The monomer–dimer gas on the star (3.12.12) lattice

The infinite star (3.12.12) lattice has sites A to F in each cell (r₁,r₂). The bonds are A–B, A–C, A–F(0,−1), B–C, B–E(−1,0), C–D, D–E, D–F, E–F and their translates, where a bare letter means cell 0. Dimers cover bonds, no two sharing a site, with activity z = 1. Bound the pressure p = lim (ln Z)/N per site.

Bounds are rounded outwards (lower ones down, upper ones up). Gaps and percentages come from the printed numbers.

By Heilmann–Lieb the matching polynomial's roots are real, with squares x ≤ 4(3 − 1) = 8. So p is the mean of g(x) = ½ ln(1 + x), whose derivatives alternate in sign. By Godsil, ⟨xᵏ⟩ counts closed walks of length 2k on the tree of self-avoiding paths.

From any site, the paths of 1, 2, … steps number 3, 6, 10, 18, 32, and the closed walks of 2, 4, … steps 3, 3² + 3×2 = 15, 3³ + 2×3×6 + 3×2² + 10 = 85, then 511 and 3183.
With two rings of 3 bonds per cell, the mean first departs from that on the tree of all non-reversing paths at k = 3: 87 − 6×2/6 = 85.

For k = 0, 1, …, the moments mₖ = ⟨xᵏ⟩ begin 1, 3, 15, 85, 511, 3183, 20305, 131771. The means of (8 − x)xᵏ begin 5, 9, 35, 169, 905, 5159.

A Gauss, Radau or Lobatto rule replaces the spectrum by a few weighted nodes with the same moments up to order K, fixing none, one or both ends of x's range as nodes. The others are the roots of a polynomial that is orthogonal under the weight which vanishes at those ends. The rule integrates a Hermite interpolant of g, whose remainder has one sign, so rules with a node at 0 give lower bounds and the others upper bounds.
K = 1: Lobatto gives (5/8) g(0) + (3/8) g(8), so p ≥ 0.411.
   Gauss gives g(3), so p ≤ 0.694.
K = 2: Radau gives (2/5) g(0) + (3/5) g(5), so p ≥ 0.537.
   Radau gives (25/31) g(9/5) + (6/31) g(8) ≈ 0.415 + 0.213, so p ≤ 0.628.
K = 3: Lobatto gives (47/140) g(0) + (729/1295) g(35/9) + (15/148) g(8) ≈ 0 + 0.447 + 0.111, so p ≥ 0.558.
   Gauss, from the roots of 3x² − 20x + 15, gives 0.5674 g((10 − √55)/3) + 0.4326 g((10 + √55)/3) ≈ 0.1763 + 0.4148, so p ≤ 0.592.
K = 4: Radau, from the roots of 15x² − 129x + 220, gives (29/110) g(0) + 0.41072 g(2.3447) + 0.32564 g(6.2553) ≈ 0 + 0.2479 + 0.3227, so p ≥ 0.570.
   Radau, from the roots of 47x² − 265x + 148, gives 0.4969 g(0.6286) + 0.4471 g(5.010) + (29/518) g(8) ≈ 0.121 + 0.401 + 0.062, so p ≤ 0.584.
K = 5: Lobatto, from the roots of 148x² − 1115x + 1557, gives 0.2352 g(0) + 0.370135 g(1.85138) + 0.36346 g(5.6824) + (263/8436) g(8) ≈ 0 + 0.19391 + 0.34519 + 0.03425, so p ≥ 0.5733.
   Gauss, from the roots of 29x³ − 302x² + 776x − 263, gives 0.40778 g(0.3983) + 0.33827 g(3.489) + 0.25395 g(6.527) ≈ 0.0684 + 0.2540 + 0.2563, so p ≤ 0.5787.
K = 6: Radau, from the roots of 263x³ − 3194x² + 10952x − 9061, gives 0.1942 g(0) + 0.3059 g(1.214) + 0.2922 g(4.241) + 0.2077 g(6.689) ≈ 0 + 0.1216 + 0.2420 + 0.2118, so p ≥ 0.5754.
   Radau, from the roots of 293x³ − 2766x² + 6232x − 1759, gives 0.3758 g(0.3285) + 0.31154 g(2.981) + 0.29593 g(6.131) + 0.016691 g(8) ≈ 0.0534 + 0.2152 + 0.2907 + 0.0183, so p ≤ 0.5776.

Gaps are relative to the last row's midpoint, p ≈ 0.576, and some odd K are skipped.
K | p ≥ | p ≤ | gap/p
6 | 0.5754 | 0.5776 | 0.38%
7 | 0.57591 | 0.57685 | 0.16%
8 | 0.57628 | 0.57668 | 0.069%
10 | 0.576428 | 0.576506 | 0.014%
12 | 0.576453 | 0.576470 | 0.0030%
14 | 0.5764590 | 0.5764622 | 0.00056%
16 | 0.57646018 | 0.57646082 | 0.00011%
These rules and 16 exact moments took 0.2 s. The Mayer series begins 3/2 − 15/4 + 85/6 − 511/8 ≈ −51.96, with growing terms. At K = 8, knowing only x ≤ 16 gives p ≤ 0.57677, and having no ceiling p ≤ 0.57685, which multiply the gap by 1.2 and 1.4.

The covered share of the sites is ρ = ⟨zx/(1 + zx)⟩. Its derivatives in x alternate too, and the rules without the top node are Padé approximants. These are the first few.
ρ ≤ 3z/(1 + 3z) = 0.7500
ρ ≥ 3z/(1 + 5z) = 0.5000
ρ ≤ (9z + 15z²)/(3 + 20z + 15z²) ≤ 0.6316
ρ ≥ (45z + 162z²)/(15 + 129z + 220z²) ≥ 0.5686
ρ ≤ (87z + 471z² + 263z³)/(29 + 302z + 776z² + 263z³) ≤ 0.5993
K = 16 gives 0.5900542 ≤ ρ ≤ 0.5900617. The Bethe approximation, which ignores rings, gives p ≈ 0.5816, and that lies 0.89% of p above the upper bound. As z → ∞, the upper rule for ½⟨ln x⟩ puts the entropy of close-packed dimers at most 0.1704 per site, where the Brègman–Kahn–Lovász bound ln(3!)/6 is 0.2987.